Sums of squares for a spin-½ chain with XIX, XZ and X terms

Each site n ∈ ℤ has a spin ½, with Pauli matrices Xₙ, Yₙ, Zₙ, and

H = Σₙ [XₙXₙ₊₂ + XₙZₙ₊₁ + Xₙ].

Bound the ground-state energy per site, e, by writing H as a constant plus squares.

Bounds are rounded outwards (lower ones down, upper ones up), but values after ≈ are rounded to the nearest. Gaps come from the printed numbers, unless stated otherwise.

Term by term, e ≥ −3. Anticommuting terms do better: (X₁X₃ + X₂Z₃)² = 2, which leaves X₁, so e ≥ −1 − √2 ≥ −2.415.

A square A†A has a nonnegative mean, and a Pauli string's lies in [−1, 1]. Write ≃ for equality once summed over translates.
A = 7 + 3X₃ + 5X₂Z₃ + 5X₁X₃ has A†A = 108 + 30X₁ + 42X₃ + 70X₂Z₃ + 70X₁X₃ ≃ 108 + 72X₁ + 70X₁Z₂ + 70X₁X₃.
The summand of H is then ≃ (1/72) A†A − 3/2 + (1/36) X₁Z₂ + (1/36) X₁X₃, so e ≥ −3/2 − 1/36 − 1/36 = −14/9 ≈ −1.5556.

A better choice:
B = 12 + 8X₁Z₂ + 4X₂Z₃ + 6X₂X₄ − 3X₂X₃Z₄ has B†B = 269 + 192X₁Z₂ + 96X₂Z₃ + 48Z₃X₄ + 144X₂X₄ − 72X₂X₃Z₄ ≃ 269 + 288X₁Z₂ + 48Z₁X₂ + 144X₁X₃ − 72X₁X₂Z₃.
C = 4X₁ + 3X₃ + 3iY₁X₂ − X₂Z₃ has C†C = 35 − 24Z₁X₂ + 24X₁X₃ − 8X₁X₂Z₃.
D = 12 + 9X₁ + 12X₃ − 5iX₂Y₃ + 5X₂Z₃ + 9X₁X₃ has D†D = 500 + 432X₁ + 400X₃ + 240X₂Z₃ + 432X₁X₃ + 180X₁X₂Z₃ ≃ 500 + 832X₁ + 240X₁Z₂ + 432X₁X₃ + 180X₁X₂Z₃.
The summand of H is then ≃ 0.00247 B†B + 0.0049 C†C + 0.0012 D†D − 1.43593 + 0.0016 X₁ + 0.00064 X₁Z₂ − 0.00096 Z₁X₂ + 0.00832 X₁X₃ + 0.00104 X₁X₂Z₃, so e ≥ −1.44849, after subtracting the sizes of the leftover strings.

Matrix-product states of bond dimension χ give e ≤ −1.271 (χ = 2) and −1.279 (χ = 4 to 32). From its unrounded means, the best has ⟨B†B⟩ = 39.2, ⟨C†C⟩ = 5.8 and ⟨D†D⟩ = 31.4. With their weights these contribute 0.097 + 0.028 + 0.038 = 0.163 to its excess of about 0.169 over −1.44849, and the leftover strings the rest. The best product state found has −1.2370, which puts the correlation energy at about 0.0420. Gaps to −1.279 below are fractions of that.

A semidefinite program finds the best squares built from all strings, of limited length, in a window of sites, with leftover terms of H bounded by their size:

most factors | most sites spanned | window | strings | e ≥ | gap | time
1 | 1 | 4 | 13 | −2.088 | 19× | 0.02 s
1 | 1 | 12 | 37 | −2.088 | 19× | 0.03 s
2 | 2 | 4 | 40 | −1.414 | 321% | 0.04 s
2 | 2 | 10 | 112 | −1.364 | 202% | 0.5 s
2 | 3 | 6 | 100 | −1.335 | 133% | 0.3 s
3 | 3 | 4 | 112 | −1.411 | 314% | 0.2 s
3 | 3 | 6 | 208 | −1.324 | 107% | 3 s
2 | 3 | 10 | 184 | −1.316 | 88% | 2 s

So −1.316 ≤ e ≤ −1.279. The lower bound comes from the row (2, 3, 10), by a separate certificate that is not printed. The row (2, 3, 6) falls from −1.335 to −1.338 when the squares may not use Xₙ anywhere, −1.337 without Yₙ, −1.337 without Zₙ, −1.337 without XₙYₙ₊₁, −1.336 without XₙXₙ₊₂, −1.336 without XₙXₙ₊₁ and −1.336 without XₙZₙ₊₁. Dropping the identity alone widens its unrounded gap by under 2%. Other strings, which it uses no more than these, were not tested.

uncertified mean | best row's optimum | trial state
XₙXₙ₊₂ | −0.671 | −0.692
XₙZₙ₊₁ | −0.538 | −0.488
Xₙ | −0.106 | −0.100
ZₙXₙ₊₁ | 0.493 | 0.470
XₙXₙ₊₁Zₙ₊₂ | 0.183 | 0.169